Weighted clusters for the spin-1/2 Heisenberg model on the stacked kagome lattice, J = (1, 0.5)

Spins 1/2 sit on the infinite stacked kagome lattice (identical layers directly above each other). Its 3D cell has three sites (A1 to A3), and A2(0,1,0) is A2 shifted by (0,1,0) cells. Each cell's nine bonds form two symmetry classes:
class 1, J₁ = 1: A1–A2, A1–A2(0,1,0), A1–A3, A1–A3(−1,1,0), A2–A3, A2–A3(−1,0,0) (in a layer, making sheets)
class 2, J₂ = 0.5: A1–A1(0,0,1), A2–A2(0,0,1), A3–A3(0,0,1) (between layers, making chains)
H = Σ J Sᵢ·Sⱼ counts each bond once, with ħ = 1. Bound the ground-state energy per site, e.

Bounds are rounded outwards (lower ones down, upper ones up), and a tiny safety margin can shift even round values. Gaps and percentages come from the printed numbers.

Let c₁, c₂ be the means of ⟨S·S⟩ over each class. Then e = 2c₁ + 0.5 c₂. Adding angular momenta shows 4c₁ + 2c₂ ≥ −2 on a six-arm star (A1, A2, A3, A1(0,0,1), A1(0,0,−1), A2(0,1,0), A3(−1,1,0)) and 3c₁ ≥ −3/4 on a triangle (A1, A2, A3). Multiplying by 0.25 and 1/3 and summing gives e ≥ −0.7500.

Any state bounds e from above. These repeat a unit along the given cell vectors, perhaps with commuting or disjoint gates on top, so that interval arithmetic can evaluate them on the infinite lattice.
optimized unit | repeated by | e ≤
six unentangled spins | (1,0,0) (0,1,0) (0,0,2) | −0.375 + 10⁻⁶
six spins with 18 commuting gates exp(−iθSᶻSᶻ), one a bond, in local axes | (1,0,0) (0,1,0) (0,0,2) | −0.4851
one 12-site cluster | (1,0,0) (1,−2,0) (0,0,2) | −0.4527
one 12-site cluster joined by one 4-site, two 3-site and one 2-site gate | (1,0,0) (1,−2,0) (0,0,2) | −0.4912

For Anderson's cluster bound, spread one cell's total couplings, 6 for c₁ and 1.5 for c₂, over the matching terms in a cluster, to make an operator W. Averaged over its symmetry copies, ⟨W⟩ = 3e in the ground state, so e ≥ λ/3 for its lowest eigenvalue λ. The weights can be tuned, and other terms added with weights that cancel over equivalent places, since neither changes that average. These are six of 43 clusters tried with tuned weights, each the best trade-off of bound and simplicity in its size range, except II, picked as a weaker contrast:
I, a class-1 triangle with two of its twelve neighbours: A1, A2, A3, A2(0,0,1), A2(0,0,−1)
II, a square with two of its 14 neighbours: A1, A2, A2(0,0,1), A1(0,0,1), A3, A3(0,0,1)
III, A1 with its six neighbours: A1, A1(0,0,1), A1(0,0,−1), A2, A3, A2(0,1,0), A3(−1,1,0)
IV, a class-1 bond with its nine neighbours: A1, A2, A3, A3(−1,0,0), A3(−1,1,0), A1(0,−1,0), A2(0,1,0), A1(0,0,1), A1(0,0,−1), A2(0,0,1), A2(0,0,−1)
V, a class-1 triangle with ten of its twelve neighbours: A1, A2, A3, A2(0,0,1), A2(0,0,−1), A1(0,0,1), A1(0,0,−1), A3(0,0,1), A3(0,0,−1), A1(1,−1,0), A3(−1,1,0), A2(1,0,0), A2(0,1,0)
VI, a class-1 triangle with its twelve neighbours: A1, A2, A3, A1(0,0,1), A1(0,0,−1), A2(0,0,1), A2(0,0,−1), A3(0,0,1), A3(0,0,−1), A1(0,−1,0), A2(1,0,0), A2(0,1,0), A3(−1,0,0), A1(1,−1,0), A3(−1,1,0)

The table has certified lower bounds on e, with the number of free weights in brackets. The gap is from a row's best bound to the best trial state's energy, relative to that energy's magnitude, 0.4912.
cluster | sites | bonds by class | equal weights | tuned weights | added pair terms | added four-site terms | gap | seconds
I | 5 | 3+2 | −0.7501 | −0.6620 (1) | none free | none free | 35% | <0.1
II | 6 | 6+3 | −0.7354 | none free | none free | none free | 50% | <0.1
III | 7 | 6+2 | −0.7501 | −0.5987 (1) | none free | none free | 22% | <0.1
IV | 11 | 11+4 | −0.7729 | −0.5855 (5) | −0.5810 (10) | −0.5769 (52) | 17% | 1
V | 13 | 15+6 | −0.6632 | −0.5834 (7) | −0.5783 (17) | not run | 18% | 1
VI | 15 | 18+6 | −0.6689 | −0.5797 (3) | −0.5746 (4) | not run | 17% | 13
On VI, tuned weights close 50% of the gap from −0.6689 and added pair terms 2.9%. The 5 sites of I beat the 6 of II by 0.0734.

Number the sites of V from 1 to 13. Each row's terms share its weight evenly.
for | terms | equal weight | mean in a ground state of that W | tuned weight
c₁ | 1–2, 2–3 | 0.8 | −0.211 | 1.662
c₁ | 1–3 | 0.4 | −0.211 | 1.087
c₁ | 1–11, 3–10 | 0.8 | 0.000 | 1.131
c₁ | 1–13, 3–12 | 0.8 | 0.000 | 1.131
c₁ | 4–6, 4–8, 5–7, 5–9 | 1.6 | −0.232 | 0.262
c₁ | 6–8, 7–9 | 0.8 | −0.232 | 0.103
c₁ | 10–12, 11–13 | 0.8 | −0.750 | 0.624
c₂ | 1–6, 1–7, 3–8, 3–9 | 1 | −0.386 | 1.449
c₂ | 2–4, 2–5 | 0.5 | −0.386 | 0.051
Equal weights let c₁ be −0.750 on 10–12 but 0.000 on the equivalent 1–11. Tuning gives these two terms the weights 0.31 and 0.57, and both means become −0.211 in a mixture of the tuned W's lowest states. For total Sᶻ = 1/2, 3/2, 5/2, 7/2, 9/2, W's lowest levels are −1.7504, −1.7504, −1.7164, −1.6323, −1.5347, and no other sector goes below the least of them. With these rounded weights, interval Cholesky factorization proves W ≥ −1.7504, so e ≥ −0.5835. The table's −0.5834 comes from a separate certificate, with the weights tuned to seven decimals.

That optimum still tells apart operators that the lattice makes equivalent. Added terms equalize the set below, the best of up to four tried, using four of the ten further free weights.
added terms | mean beforehand | weight
S·S on 1–4, 1–5, 3–4, 3–5 | 0.107 | −0.784
S·S on 1–8, 1–9, 3–6, 3–7 | 0.131 | −0.019
S·S on 2–6, 2–7, 2–8, 2–9 | 0.110 | −0.032
S·S on 6–11, 7–11, 8–10, 9–10 | 0.129 | 0.417
S·S on 6–13, 7–13, 8–12, 9–12 | 0.129 | 0.418
The nine earlier weights are now 1.649, 1.288, 1.189, 1.19, 0.156, 0.072, 0.456, 1.551, −0.051. With this rounding, W ≥ −1.7370, so e ≥ −0.5790, a gain of 0.0045. The table's −0.5783 comes from a separate certificate, with all 17 free weights tuned to seven decimals.

The best lower bound is the table's entry for VI with added pair terms, whose certificate isn't printed. So −0.5746 ≤ e ≤ −0.4912, which is 0.1162 to 0.1996 below the unentangled state's −0.375. Diagonalizing 18 sites with periods (1,0,2) (1,−1,−2) (0,1,−2) gives an uncertified −0.5518.
uncertified mean | optimum of cluster VI | best trial state | difference × coefficient in e
c₁ | −0.2063 | −0.1815 | 0.0496
c₂ | −0.3237 | −0.2563 | 0.0337
The last column adds up to 0.0833, which differs from cluster VI's gap of 0.0834 owing to rounding.

Retuning cluster V, without added terms, at other values of J₂ gives these bounds, beside its uncertified means:
J₂ | e ≥ | c₁ | c₂
−0.1 | −0.4920 | −0.24 | 0.13
0.1 | −0.4903 | −0.24 | −0.12
0.3 | −0.5268 | −0.23 | −0.24
0.7 | −0.6531 | −0.20 | −0.37
0.9 | −0.7295 | −0.19 | −0.39
1.3 | −0.8941 | −0.17 | −0.43
Used as a trial state at another J₂, the original ground state has energy e + (c₂)(J₂ − 0.5), which can't be below that row's bound. Since e ≤ −0.4912, J₂ = 1.3 gives c₂ ≥ (−0.8941 + 0.4912)/0.8 ≥ −0.504 and J₂ = 0.1 gives c₂ ≤ (−0.4903 + 0.4912)/(−0.4) ≤ −0.002.